A nuclear rotor with a frozen quasiparticle at spin 61/2: bounds from sums of squares

A rigid core with rotational constants a_k = 3, 2, 5 carries a fixed angular momentum j = (0, 0, 11/2). Its energy is Σ a_k (S_k − j_k)², less the constant 151.25. On the 62 states of S = 61/2, with [S_x, S_y] = iS_z,
H = 3 S_x² + 2 S_y² + 5 S_z² − 55 S_z.
Bound the lowest eigenvalue E.

Bounds are rounded outwards (lower ones down, upper ones up). Gaps and percentages come from the printed numbers, unless stated otherwise.

A coherent state along the unit vector n has ⟨S_x²⟩ = 915 n_x² + 15.25, so ⟨H⟩ = 2745 n_x² + 1830 n_y² + 4575 n_z² − 1677.5 n_z + 152.5. At n = (0, √0.906364, 0.306), E ≤ 1726.22. At the unrounded minimum the curvatures of ⟨H⟩/S are 60.00 and 163.2, so harmonic fluctuations would lower its 1726.215 by (√163.2 − √60.00)²/4, to 1719.892 (uncertified). With m the projection on the unrounded best n, the states m = 59/2 and 57/2 lie 112 and 220 above m = 61/2, and |⟨61/2|H|57/2⟩| ≈ 36.8. Mixing m ≥ 57/2 gives E ≤ 1720.208, m ≥ 53/2 gives E ≤ 1719.707, m ≥ 45/2 gives E ≤ 1719.657 and m ≥ 29/2 gives E ≤ 1719.656.

Berezin–Lieb. H is an integral over coherent-state projectors, which resolve the identity, of a function found by S_x → 31.5 n_x and S_x² → 31.5·32 n_x² − 15.75. So E is at least that function's minimum on the sphere. The function is 3024 n_x² + 2016 n_y² + 5040 n_z² − 1732.5 n_z − 157.5. Adding −2016 (n² − 1) and completing squares, E ≥ −157.5 + 2016 − 866.25²/3024 ≥ 1610.35.

Real squares. Adding −2 times the Casimir S_x² + S_y² + S_z² = 960.75 gives H − 1921.5 = S_x² + 3 S_z² − 55 S_z. Completing each square, E ≥ 1921.5 − 27.5²/3 ≥ 1669.41. Equality would need the sharp values S_x = 0 and S_z ≈ 9.17, against ΔS_x ΔS_y ≥ |⟨S_z⟩|/2 ≈ 4.585. Complex squares A†A, with A linear in the spin, could also use the commutators, but here the best of them give only 1669.44.

Diagonalization gives E ≤ 1719.65548, which is about 6.56 below the best coherent state's 1726.215. Gaps are shares of that 6.56. The harmonic estimate is too high by 3.6%. The best sums of squares of polynomials of degree d in the spin give these bounds, beside the (uncertified) moments of their dual solutions. Each row has its own certificate, which isn't printed.
d | operators | E ≥ | gap | ⟨S_x²⟩ | ⟨S_y²⟩ | ⟨S_z²⟩ | ⟨S_z⟩ | time
1 | 4 | 1669.44062 | 765% | 0.02 | 876.72 | 84.01 | 9.17 | 20 ms
2 | 9 | 1719.48154 | 2.7% | 25.71 | 841.29 | 93.75 | 9.25 | 60 ms
3 | 16 | 1719.65532 | 0.0024% | 25.36 | 841.40 | 94.00 | 9.26 | 0.2 s
exact | – | 1719.65547 | – | 25.35 | 841.40 | 94.00 | 9.26 | –

For other spins, with the linear terms multiplied by S/30.5, the energy, that scale and each method's gap are below. The row S = 61/2 uses the figures above, and the others unrounded ones.
S | E ≤ | scale | Berezin–Lieb | real squares | d = 1 | d = 2
15/2 | 124.48 | 1.69 | 1679% | 723% | 722% | 11%
15 | 443.66 | 3.27 | 1675% | 753% | 753% | 5.5%
61/2 | 1719.66 | 6.56 | 1666% | 766% | 765% | 2.7%
61 | 6656.30 | 13.0 | 1661% | 772% | 771% | 1.3%